Ising model on the hexagonal diamond lattice, with J₁, J₁′, J₂, J₂′ and h

The infinite hexagonal diamond lattice has sites (1,0,−1), (0,0,0), (0,0,3), (1,0,4), repeated with periods (1,1,0), (−1,2,0) and (0,0,8), with metric R² = 8x² + 8xy + 8y² + z². Each site has a spin σ = ±1, and H = Σ J σᵢσⱼ − Σ h σᵢ, counting each pair once, with couplings labelled by symmetry class.

class | R² | example | pairs per site
1 | 9 | (1,0,−1) to (0,0,0), Δz = ±1 | 3/2
1′ | 9 | (0,0,0) to (0,0,3), Δz = ±3 | 1/2
2 | 24 | (0,0,0) to (1,1,0), Δz = 0 | 3
2′ | 24 | (0,0,0) to (1,0,4), Δz = ±4 | 3

Bound the ground-state energy per site, E₀, for (J₁, J₁′, J₂, J₂′, h) = (6, 6, 3, 2, 10), (3, 2, 1, 1, 16), (20, 4, 8, −1, 35) and (4, −2, 1, 1, 12).

With spatial averages M = ⟨σ⟩ and C = ⟨σᵢσⱼ⟩, the energy per site is E = (3/2)J₁C₁ + (1/2)J₁′C₁′ + 3J₂C₂ + 3J₂′C₂′ − hM. An inequality that holds in every state of a small cluster can be averaged over all the cluster's symmetry images. That makes it a linear constraint on these moments in any configuration, periodic or not. Below, a, b, c, … are the values on a cluster's sites, in order, and brackets give the classes of their pairs. Each step adds a constraint that the last optimum violates, and minimizes E again. The steps were picked from a wider search, with the final certificate known.

For (6, 6, 3, 2, 10), E = −10M + 9C₁ + 3C₁′ + 9C₂ + 6C₂′. Term by term, E ≥ −37 at the moments (M, C₁, C₁′, C₂, C₂′) = (1, −1, −1, −1, −1).
On the pair a (1,0,−1), b (0,0,0) [in class 1], L₁ = ⟨(1−a)(1−b)⟩ = 1 − 2M + C₁ ≥ 0. It was −2 at the last optimum; now linear programming gives E ≥ −27 at (0, −1, −1, −1, −1).
On the equilateral triangle a (2,−1,0), b (0,0,0), c (1,1,0) [all pairs in class 2], ⟨(a+b+c)²⟩ = 3 + 6C₂ ≥ 1, as the sum is odd, so L₂ = 1 + 3C₂ ≥ 0. It was −2; now E ≥ −21 at (0, −1, −1, −1/3, −1).
On the tetrahedron a (0,−1,−1), b (1,0,−1), c (0,0,0), d (0,0,3) [ac, bc in class 1; cd in 1′; ab in 2; ad, bd in 2′], ⟨(a+b+c+d−1)²⟩ = 5 − 8M + 4C₁ + 2C₁′ + 2C₂ + 4C₂′ ≥ 1, so L₃ = 2 − 4M + 2C₁ + C₁′ + C₂ + 2C₂′ ≥ 0. It was −10/3; now E ≥ −38/3 at (−5/6, −1, −1, −1/3, −1).
On the centred tetrahedron a (1,0,−4), b (1,0,−1), c (2,−1,0), d (0,0,0), e (1,1,0) [bc, bd, be in 1; ab in 1′; cd, ce, de in 2; ac, ad, ae in 2′], ⟨(a+b+c+d+e)²⟩ = 5 + 6C₁ + 2C₁′ + 6C₂ + 6C₂′ ≥ 1, so L₄ = 2 + 3C₁ + C₁′ + 3C₂ + 3C₂′ ≥ 0. It was −6; now E ≥ −29/3 at (1/6, −2/3, −1, −1/3, 2/3).
On (0,0,0), (0,0,3) [in class 1′], L₅ = ⟨(1−a)(1−b)⟩ = 1 − 2M + C₁′ ≥ 0. It was −1/3; now E ≥ −47/5 at (1/5, −3/5, −3/5, −1/3, 7/15).
On the tetrahedron a (1,0,−1), b (2,−1,0), c (0,0,0), d (1,1,0) [ab, ac, ad in 1; bc, bd, cd in 2], ⟨(a+b+c+d−1)²⟩ = 5 − 8M + 6C₁ + 6C₂ ≥ 1, so L₆ = 2 − 4M + 3C₁ + 3C₂ ≥ 0. It was −8/5; now E ≥ −39/5 at (1/5, −1/15, −3/5, −1/3, −1/15).
The certificate is E + 39/5 = (2/5)L₂ + (6/5)L₃ + (6/5)L₄ + (3/5)L₅ + L₆, in which no term is negative. From above, a search of periodic cells suggests σ = −1 only where 2x + z ≡ 0, 1 mod 5 (20-site cell). Per cell 16 of 30, 8 of 10, 40 of 60 and 32 of 60 pairs are antiparallel, which matches the optimum, so E₀ = −39/5.
Relative to the ordering energy (a uniformly random configuration’s energy minus this one’s), 39/5, the gap went 374%, 246%, 169%, 62%, 24%, 21%, 0, and dropping one constraint reopens it to 10% (L₂), 24% (L₃), 62% (L₄), 2.6% (L₅) or 21% (L₆). For general couplings the multipliers are (10J₂ + 6J₂′ + h − 7J₁ − J₁′)/10 on L₂, (18J₂′ + 3h − 6J₁ − 3J₁′)/10 on L₃, (2J₁ + J₁′ − J₂′ − h)/5 on L₄, (2J₁ + 6J₁′ − 16J₂′ − h)/10 on L₅ and (J₁ − 2J₂′)/2 on L₆. Varying h alone, the proof holds for 6 ≤ h ≤ 16. Below 6 the structure is beaten by σ = −1 only where x − y + 3z ≡ 0, 1 mod 6 (8-site cell), with moments (0, −1/3, −1, −1/3, 1/3).

For (3, 2, 1, 1, 16), E = −16M + (9/2)C₁ + C₁′ + 3C₂ + 3C₂′. With L₁ to L₆, E ≥ −25/2 at (1, 1, 1, −1/3, −1/3).
On (0,0,0), (1,0,4) [in class 2′], L₇ = ⟨(1−a)(1−b)⟩ = 1 − 2M + C₂′ ≥ 0. It was −4/3; now E ≥ −17/2 at (1, 1, 1, −1/3, 1).
On (0,0,0), (1,1,0) [in class 2], L₈ = ⟨(1−a)(1−b)⟩ = 1 − 2M + C₂ ≥ 0. It was −4/3; now E ≥ −8 at (1/2, 0, 0, 0, 0).
On the sites of L₄, ⟨(a+b+c+d+e−2)²⟩ = 9 − 20M + 6C₁ + 2C₁′ + 6C₂ + 6C₂′ ≥ 1, so L₉ = 4 − 10M + 3C₁ + C₁′ + 3C₂ + 3C₂′ ≥ 0. It was −1; now E ≥ −73/10 at (3/5, 1/5, 1/5, 1/5, 1/5).
The certificate is E + 73/10 = (12/5)L₁ + (3/10)L₅ + (9/10)L₇ + (9/10)L₈ + (7/10)L₉. Take σ = −1 only where 2x + z ≡ 0 mod 5 (20-site cell). Per cell 12 of 30, 4 of 10, 24 of 60 and 24 of 60 pairs are antiparallel, which matches the optimum, so E₀ = −73/10.
Relative to the ordering energy, 73/10, the gap went 71%, 16%, 9.6%, 0, and dropping one constraint reopens it to 44% (L₁), 6.2% (L₅), 16% (L₇), 16% (L₈) or 9.6% (L₉). For general couplings the multipliers are (6J₁ − 3J₁′ − 18J₂ − 18J₂′ + 3h)/10 on L₁, (4J₁′ + h − 3J₁ − 6J₂ − 6J₂′)/10 on L₅, (12J₂′ + 3h − 9J₁ − 3J₁′ − 18J₂)/10 on L₇, (12J₂ + 3h − 9J₁ − 3J₁′ − 18J₂′)/10 on L₈ and (3J₁ + J₁′ + 6J₂ + 6J₂′ − h)/10 on L₉. Varying h alone, the proof holds for 13 ≤ h ≤ 23. Below 13 the structure is beaten by σ = −1 only where 8x + 3z ≡ 4, 5, 12, 13 mod 24 (12-site cell), with moments (1/3, −1/3, 1/3, 1/3, −1/3). Above 23 it is beaten by σ = +1 everywhere, with moments (1, 1, 1, 1, 1).

For (20, 4, 8, −1, 35), E = −35M + 30C₁ + 2C₁′ + 24C₂ − 3C₂′. With L₁ to L₉, E ≥ −27 at (0, −1, −1, 1/3, 1).
On (1,0,−1), (0,0,0), (1,1,0) [ab, ac in 1; bc in 2], (a+b+c)² ≥ 1 gives L₁₀ = 1 + 2C₁ + C₂ ≥ 0. It was −2/3; now E ≥ −122/5 at (1/5, −3/5, −3/5, 1/5, 1).
On (1,0,−4), (0,0,0), (1,1,0) [bc in 2; ab, ac in 2′], (b+c−a)² ≥ 1 gives L₁₁ = 1 + C₂ − 2C₂′ ≥ 0. It was −4/5; now E ≥ −116/5 at (1/5, −3/5, −3/5, 1/5, 3/5).
On the sites of L₄, ⟨(b+c+d+e−a)²⟩ = 5 + 6C₁ − 2C₁′ + 6C₂ − 6C₂′ ≥ 1, so L₁₂ = 2 + 3C₁ − C₁′ + 3C₂ − 3C₂′ ≥ 0. It was −2/5; now E ≥ −114/5 at (1/5, −3/5, −3/5, 1/5, 7/15).
On a (1,0,−1), b (0,0,0), c (0,0,3), d (1,0,4) [ab, cd in 1; bc in 1′; ac, bd in 2′; ad in a further class 3, with R² = 25], ⟨(a+b+c+d−1)²⟩ = 5 − 8M + 4C₁ + 2C₁′ + 4C₂′ + 2C₃ ≥ 1, so 2 − 4M + 2C₁ + C₁′ + 2C₂′ + C₃ ≥ 0. On a (1,0,−1), b (2,−1,0), c (0,0,0), d (1,1,0), e (1,0,4) [ab, ac, ad in 1; bc, bd, cd in 2; be, ce, de in 2′; ae in 3], ⟨(a+b+c+d−e)²⟩ = 5 + 6C₁ + 6C₂ − 6C₂′ − 2C₃ ≥ 1, so 2 + 3C₁ + 3C₂ − 3C₂′ − C₃ ≥ 0. Adding these two cancels C₃ and leaves L₁₃ = 4 − 4M + 5C₁ + C₁′ + 3C₂ − C₂′ ≥ 0. It was −4/15; now E ≥ −89/4 at (1/4, −1/2, −1/2, 1/6, 1/2).
The certificate is E + 89/4 = (15/8)L₁ + (1/4)L₅ + (45/8)L₆ + (5/16)L₁₂ + (33/16)L₁₃. Take σ = −1 only at (0,2,−1), (0,5,−1), (1,6,−1), (0,0,0), (3,0,0), (4,1,0), (0,3,3), (1,4,3), (1,7,3), (1,0,4), (2,1,4), (5,1,4), with periods (1,1,8), (−1,−1,8), (6,−6,0) (32-site cell). Per cell 36 of 48, 12 of 16, 40 of 96 and 24 of 96 pairs are antiparallel, which matches the optimum, so E₀ = −89/4.
Relative to the ordering energy, 89/4, the gap went 21%, 9.7%, 4.3%, 2.5%, 0, and dropping one constraint reopens it to 9.4% (L₁), 0.16% (L₅), 18% (L₆), 0.67% (L₁₂) or 2.5% (L₁₃). The simpler choice of σ = −1 only where x + y + 3z ≡ 0, 1 mod 6 (24-site cell) has moments (1/3, −1/3, −1/3, 1/9, 5/9), so the certificate's nonzero term is L₁₃ = 4/9, and it lies (33/16)·(4/9) = 11/12 above the lower bound.

For (4, −2, 1, 1, 12), E = −12M + 6C₁ − C₁′ + 3C₂ + 3C₂′. With L₁ to L₁₃, E ≥ −41/5 at (1/5, −3/5, 1, 1/5, −3/5).
On a (1,0,−1), b (2,1,−1), c (0,2,−1), d (2,−1,0), e (0,0,0), f (3,0,0), g (1,1,0), k (−1,2,0), l (2,2,0), m (0,3,0), add these lines, whose means follow the arrows:
  −(d + e + f + k + l + m) − 3(a + b + c) − 5g → −20M
  3(ag + bg + cg) + 2(ad + ae + bf + bl + ck + cm) → 21C₁
  ab + ac + bc + de + dg + eg + fg + fl + gk + gl + gm + km − (df + ek + lm) → 9C₂
Over 2¹⁰ states the least sum is −14, so L₁₄ = 14 − 20M + 21C₁ + 9C₂ ≥ 0. It was −4/5; now E ≥ −8 at (1/4, −1/2, 1, 1/6, −1/2).
The certificate is E + 8 = (1/4)L₆ + 3L₇ + (1/4)L₁₄ + (1 − C₁′). Take σ = −1 only where 2x − 5y ≡ 0, 3, 11, 14, 15, 23 mod 24 (32-site cell). Per cell 36 of 48, 0 of 16, 40 of 96 and 72 of 96 pairs are antiparallel, which matches the optimum, so E₀ = −8.
Relative to the ordering energy, 8, the gap went 2.5%, 0, and dropping one constraint reopens it to 1.6% (L₇) or 2.5% (L₁₄). Dropping just L₆ costs nothing. For general couplings the multipliers are (3h − 3J₁ − 6J₂ − 18J₂′)/4 on L₁, (22J₂ + 3h − 9J₁ − 18J₂′)/16 on L₆, 3J₂′ on L₇, (3J₁ − 2J₂ + 6J₂′ − h)/16 on L₁₄ and −J₁′/2 on (1 − C₁′). Varying J₂ alone, the proof holds for 9/11 ≤ J₂ ≤ 1.

The searches whose results were kept took 1 s.